First stop band of a dielectric stack of three layers

An infinite stack of period 1 has thicknesses d = 0.7, 0.1 and 0.2 and permittivities ε = 16, 2 and 1. Let ν be the period over the vacuum wavelength, and λ = (2πν)². At normal incidence −(p u′)′ = λ w u, with p = 1 and w = ε. Bound the edges ν₁ and ν₂ of the first gap.

Bounds are rounded outwards (lower ones down, upper ones up). Percentages come from the printed numbers, and those after “at least” are rounded down.

The edges are the two lowest antiperiodic eigenvalues λⱼ = 1/xⱼ, and by Hadamard's theorem the period's transfer matrix has (2 + tr T)/4 = Π(1 − λxⱼ). A layer with r = d/p, m = wd and φ² = λrm multiplies (u, pu′) by [[cos φ, r sin φ/φ], [−λm sin φ/φ, cos φ]]. The running product T is a power series with exact rational coefficients, shown here cut short and rounded:

through layer | r | m | T₁₁ | T₁₂ | T₂₁ | T₂₂
1 | 0.7 | 11.2 | 1 − 3.92λ + 2.5611λ² | 0.7 − 0.91467λ | −11.2λ + 14.635λ² | 1 − 3.92λ + 2.5611λ²
2 | 0.1 | 0.2 | 1 − 5.05λ + 4.0675λ² | 0.8 − 1.314λ | −11.4λ + 15.531λ² | 1 − 4.07λ + 2.7837λ²
3 | 0.2 | 0.2 | 1 − 7.35λ + 7.2900λ² | 1 − 2.1453λ | −11.6λ + 16.771λ² | 1 − 4.25λ + 3.1290λ²

The full, unrounded product has
(2 + tr T)/4 ≈ 1 − 2.9 λ + 2.604758 λ² − 0.9013990 λ³ + 0.1636645 λ⁴ − 0.01826734 λ⁵ + …

The xⱼ are the Green's operator's eigenvalues, all positive, and Newton's identities give its traces sₙ = Σ xⱼⁿ:
s₁ = Σr Σm/4 = 1×11.6/4 = 2.9
s₂ ≈ 2.9 s₁ − 2.604758 × 2 ≈ 3.200484
s₃ ≈ 2.9 s₂ − 2.604758 s₁ + 0.9013990 × 3 ≈ 4.431802
s₄ ≈ 2.9 s₃ − 2.604758 s₂ + 0.9013990 s₁ − 0.1636645 × 4 ≈ 6.475139
s₅ ≈ 2.9 s₄ − 2.604758 s₃ + 0.9013990 s₂ − 0.1636645 s₁ + 0.01826734 × 5 ≈ 9.735754

Since x₁ ≤ s₁, ν₁ ≥ 0.0934 (Lyapunov, Krein). The ratio sₙ/sₙ₋₁ bounds x₁ from below, being a weighted mean of the xⱼ. Likewise the roots of (s₃ − xs₂)(s₅ − xs₄) = (s₄ − xs₃)² are Ritz values, and bound x₁ and x₂ from below. From these s₂ to s₅, x² − 2.27447x + 1.12635 ≈ 0, so x₁ ≥ 1.5458 and x₂ ≥ 0.728. Each leaves less of s₅ for the other: x₁⁵ + x₂⁵ ≤ s₅, with x₂ ≤ x₁, gives x₁ ≤ 1.5698 and x₂ ≤ 0.982. The exact traces confirm all four. Without rounding, in terms of ν = 1/(2π√x), and ending at other traces, against a true gap of about 0.044993 (uncertified, from the roots of 2 + tr T):

last trace | ν₁ | ν₂ | share of the gap proved
1 | ≥ 0.0934 | ≥ 0.132 | none
2 | [0.118, 0.152] | ≥ 0.141 | none
3 | [0.124, 0.136] | ≥ 0.144 | 17.8%
4 | [0.1260, 0.1309] | [0.149, 0.301] | 40.2%
5 | [0.12703, 0.12801] | [0.160, 0.187] | 71.1%
6 | [0.127327, 0.127425] | [0.1695, 0.1744] | 93.5%
7 | [0.1273596, 0.1273681] | [0.17186, 0.17266] | 98.9%
8 | [0.1273624, 0.1273633] | [0.17227, 0.17241] | 99.8%
9 | [0.1273627, 0.1273628] | [0.172342, 0.172364] | 99.97%

Nine traces take 14 ms and forbid 0.1273628 < ν < 0.172342, a band 30% as wide as its central frequency. By their upper bounds, the two edges supply at least 53% and 29% of s₁, and 85% and 13% of s₃. The travel time is Σ√(rm) ≈ 2.80 + 0.141 + 0.200, so Bragg's condition gives ν ≈ 0.159, inside the gap.